Critical couplings of the tail 1/r⁵ + 1/r¹⁰ outside a hard core, from Birman–Schwinger traces

In the continuum in three dimensions, H = −∇² − g v(r) (ħ = 1, mass ½), with v(r) = 1/r⁵ + 1/r¹⁰ outside a hard core at r = 1, where the wavefunction vanishes. Bound states with ℓ = 0 appear at couplings g₁ < g₂ < …. Bound the first two from the sums Tₙ = Σⱼ gⱼ⁻ⁿ, then repeat for ℓ = 1 and for ℓ = 2.

Bounds are rounded outwards (lower ones down, upper ones up). Percentages come from the printed numbers.

At zero energy the decaying radial function is f/r, with f″ = −g v f and f(∞) = 1. It fits the core when the Jost function D(g) = f(1) vanishes. In f = Σ(−g)ⁿfₙ, with f₀ = 1, the step from v fₙ to fₙ₊₁ turns r^(−p) into r^(2−p)/((p − 2)(p − 1)). With D = Σ(−g)ⁿdₙ:

v f₀ = 1/r⁵ + 1/r¹⁰
f₁ = 1/(12r³) + 1/(72r⁸)
d₁ = 1/12 + 1/72 = 7/72 ≈ 0.09722222
v f₁ = 1/(12r⁸) + 7/(72r¹³) + 1/(72r¹⁸)
f₂ = 1/(504r⁶) + 7/(9504r¹¹) + 1/(19584r¹⁶)
d₂ = 1/504 + 7/9504 + 1/19584 = 12539/4523904 ≈ 0.002771721
d₃ ≈ 0.00003715909, d₄ ≈ 2.883377×10⁻⁷, d₅ ≈ 1.456698×10⁻⁹, d₆ ≈ 5.169378×10⁻¹²

Decimals are shown rounded, and later steps use unrounded values. D is the determinant Π(1 − g/gⱼ) of a positive kernel, so T₁ = d₁, T₂ = d₁T₁ − 2d₂, and so on by Newton's identities:

T₂ = 49/5184 − 12539/2261952 = 6631/1696464 ≈ 0.003908718
T₃ = 6631/17449344 − 12539/46531584 + 4471571/40111948800 ≈ 0.0002220187
T₄ ≈ 0.00002158515 − 0.00001083388 + 3.612690×10⁻⁶ − 1.153351×10⁻⁶ ≈ 0.00001321061
T₅ ≈ 7.934862×10⁻⁷, T₆ ≈ 4.776195×10⁻⁸

Positivity means Tₙ^(−1/n) < g₁ < Tₙ₋₁/Tₙ. By Bonferroni's inequalities, the first zero of D cut off at order n is a lower bound for odd n and an upper one for even n. A validated node count gives 16.602303 < g₁ < 16.602304, and brackets give each printed bound's relative error, from the middle of that interval.

n | Tₙ^(−1/n) | Tₙ₋₁/Tₙ | zero at order n
1 | 10.2 (39%) | none | 10.2 (39%)
2 | 15.99 (3.7%) | 24.9 (50%) | none
3 | 16.514 (0.53%) | 17.7 (6.6%) | 16.04 (3.4%)
4 | 16.587 (0.092%) | 16.81 (1.3%) | 16.660 (0.35%)
5 | 16.5993 (0.018%) | 16.649 (0.28%) | 16.5989 (0.021%)
6 | 16.60171 (0.0036%) | 16.614 (0.070%) | 16.60245 (0.00088%)

Four traces also define a 2×2 Ritz problem, (T₁ − gT₂)(T₃ − gT₄) = (T₂ − gT₃)², or g² − 177.6918g + 2690.427 = 0. Its roots G₁ ≈ 16.713 and G₂ ≈ 160.98 give g₁ ≤ 16.72, 1.8 times closer than T₃/T₄, and g₂ ≤ 161.0. Taking G₂⁻⁴ ≈ 1.49×10⁻⁹ out of T₄ raises that trace's bound from 16.58705 to g₁ ≥ 16.58752, which removes 3.1% of its error. Taking G₁⁻² ≈ 0.0035801 out of T₂ gives g₂ ≥ 55.1, which is 19% below the node count's g₂ ≈ 68.063.

For ℓ = 1, the divisor is (p − 2)(p + 1):
v f₀ = 1/r⁵ + 1/r¹⁰
f₁ = 1/(18r³) + 1/(88r⁸)
d₁ = 1/18 + 1/88 = 53/792 ≈ 0.06691919
v f₁ = 1/(18r⁸) + 53/(792r¹³) + 1/(88r¹⁸)
f₂ = 1/(972r⁶) + 53/(121968r¹¹) + 1/(26752r¹⁶)
d₂ = 1/972 + 53/121968 + 1/26752 = 751199/500556672 ≈ 0.001500727
d₃ ≈ 0.00001686119, d₄ ≈ 1.137720×10⁻⁷
T₂ = 2809/627264 − 751199/250278336 = 46199/31284792 ≈ 0.001476724
T₃ ≈ 0.00009882117 − 0.00010042745 + 0.00005058356 ≈ 0.00004897728
T₄ ≈ 3.277520×10⁻⁶ − 2.216160×10⁻⁶ + 1.128337×10⁻⁶ − 4.550881×10⁻⁷ ≈ 1.734609×10⁻⁶
Then g² − 268.8094g + 6738.595 = 0, so 27.556 ≤ g₁ ≤ 27.99 and, from T₂, 70.8 ≤ g₂ ≤ 241.

For ℓ = 2, the divisor is (p − 2)(p + 3):
v f₀ = 1/r⁵ + 1/r¹⁰
f₁ = 1/(24r³) + 1/(104r⁸)
d₁ = 1/24 + 1/104 = 2/39 ≈ 0.05128205
v f₁ = 1/(24r⁸) + 2/(39r¹³) + 1/(104r¹⁸)
f₂ = 1/(1584r⁶) + 1/(3432r¹¹) + 1/(34944r¹⁶)
d₂ = 1/1584 + 1/3432 + 1/34944 = 1097/1153152 ≈ 0.0009513056
v f₂ = 1/(1584r¹¹) + 19/(20592r¹⁶) + 41/(128128r²¹) + 1/(34944r²⁶)
f₃ = 1/(199584r⁹) + 1/(288288r¹⁴) + 41/(58426368r¹⁹) + 1/(24321024r²⁴)
d₃ = 1/199584 + 1/288288 + 41/58426368 + 1/24321024 = 412/44675631 ≈ 9.222030×10⁻⁶
d₄ ≈ 5.514802×10⁻⁸
T₂ = 4/1521 − 1097/576576 = 1817/2498496 ≈ 0.0007272375
T₃ = 1817/48720672 − 1097/22486464 + 412/14891877 = 26317/1626975168 ≈ 0.00001617542
T₄ ≈ 8.295085×10⁻⁷ − 6.918251×10⁻⁷ + 4.729246×10⁻⁷ − 2.205921×10⁻⁷ ≈ 3.900159×10⁻⁷
Then g² − 374.5980g + 13671.34 = 0, so 40.01 ≤ g₁ ≤ 40.98 and, from T₂, 87 ≤ g₂ ≤ 334.

In these two cases node counts give g₁ ≈ 27.616 and 40.168, and g₂ ≈ 91.351 and 116.40, so g₂/g₁ goes from 4.10 to 3.31 and 2.90. Bargmann's 1/T₁ now falls short of g₁ by 46% and 51%, and T₂^(−1/2) by 5.8% and 7.7%. Since 40.98 < 55.1, the first ℓ = 2 level binds before the second ℓ = 0 level.